Kambe's coupling scheme for a Heisenberg magnet on a bow tie

Site i has spin sᵢ and spin vector Sᵢ (ħ = 1). Find the lowest eigenvalue E₀, and the fields h at which the magnetization jumps when −hΣᵢ Sᵢᶻ is added, for
  (a) H = −2S₁·S₂ + S₁·S₅ + S₂·S₅ + S₃·S₄ + S₃·S₅ + S₄·S₅, with all spins 1/2
  (b) H = 6S₁·S₂ + S₁·S₅ + S₂·S₅ + S₃·S₄ + S₃·S₅ + S₄·S₅, with all spins 1/2
  (c) H = 2S₁·S₂ + S₁·S₅ + S₂·S₅ − 2S₃·S₄ + S₃·S₅ + S₄·S₅, with all spins 1/2
  (d) H = 2S₁·S₂ + 2S₁·S₅ + 2S₂·S₅ + S₃·S₄ + 2S₃·S₅ + 2S₄·S₅, with all spins 1/2

(a) Let A = S₁ + S₂, B = S₃ + S₄, C = A + B, S = C + S₅. Then
  H = −2S₁·S₂ + S₃·S₄ + C·S₅ = −A² + (1/2)B² − (1/2)C² + (1/2)S² + 3/8.
These squares commute, a group of spin p has the square p(p + 1), and only the triangle rule ties their spins. For each spin of each group, keep the least sum of the terms within it, with the spins of its two parts that reach it:
  For A, spin 0 gives 0; 1 gives −2
  For B, spin 0 gives 0; 1 gives 1
  For C, spin 0 from (1, 1) gives −2 + 1 = −1; 1 from (1, 0) gives −2 − 1 = −3; 2 from (1, 1) gives −2 + 1 − 3 = −4
  For S, spin 1/2 from (1, 1/2) gives −3 + 3/8 = −21/8; 3/2 from (2, 1/2) gives −4 + 15/8 = −17/8; 5/2 from (2, 1/2) gives −4 + 35/8 = 3/8

So E₀ = −21/8 + 3/8 = −9/4, at total spin 1/2. Minimizing each square separately would give −17/4, 89% too low. The slopes of the lower convex hull of the last line are the fields: the magnetization jumps to 3/2 at h = 1/2 and to 5/2 at h = 5/2.

(b) With the same groups,
  H = 6S₁·S₂ + S₃·S₄ + C·S₅ = 3A² + (1/2)B² − (1/2)C² + (1/2)S² − 45/8.
The least partial sums are
  For A, spin 0 gives 0; 1 gives 6
  For B, spin 0 gives 0; 1 gives 1
  For C, spin 0 from (0, 0) gives 0; 1 from (0, 1) gives 1 − 1 = 0; 2 from (1, 1) gives 6 + 1 − 3 = 4
  For S, spin 1/2 from (0, 1/2) gives 3/8; 3/2 from (1, 1/2) gives 15/8; 5/2 from (2, 1/2) gives 4 + 35/8 = 67/8

So E₀ = 3/8 − 45/8 = −21/4, at total spin 1/2. Minimizing each square separately would give −33/4, 57% too low. The magnetization jumps to 3/2 at h = 3/2 and to 5/2 at h = 13/2.

(c) With the same groups,
  H = 2S₁·S₂ − 2S₃·S₄ + C·S₅ = A² − B² − (1/2)C² + (1/2)S² − 3/8.
The least partial sums are
  For A, spin 0 gives 0; 1 gives 2
  For B, spin 0 gives 0; 1 gives −2
  For C, spin 0 from (0, 0) gives 0; 1 from (0, 1) gives −2 − 1 = −3; 2 from (1, 1) gives 2 − 2 − 3 = −3
  For S, spin 1/2 from (1, 1/2) gives −3 + 3/8 = −21/8; 3/2 from (1, 1/2) gives −3 + 15/8 = −9/8; 5/2 from (2, 1/2) gives −3 + 35/8 = 11/8

So E₀ = −21/8 − 3/8 = −3, at total spin 1/2. Minimizing each square separately would give −5, 67% too low. The magnetization jumps to 3/2 at h = 3/2 and to 5/2 at h = 5/2.

(d) With the same groups,
  H = 2S₁·S₂ + S₃·S₄ + 2C·S₅ = A² + (1/2)B² − C² + S² − 3.
The least partial sums are
  For A, spin 0 gives 0; 1 gives 2
  For B, spin 0 gives 0; 1 gives 1
  For C, spin 0 from (0, 0) gives 0; 1 from (0, 1) gives 1 − 2 = −1; 2 from (1, 1) gives 2 + 1 − 6 = −3
  For S, spin 1/2 from (1, 1/2) gives −1 + 3/4 = −1/4; 3/2 from (2, 1/2) gives −3 + 15/4 = 3/4; 5/2 from (2, 1/2) gives −3 + 35/4 = 23/4

So E₀ = −1/4 − 3 = −13/4, at total spin 1/2. Minimizing each square separately would give −33/4, 154% too low. The magnetization jumps to 3/2 at h = 1 and to 5/2 at h = 5.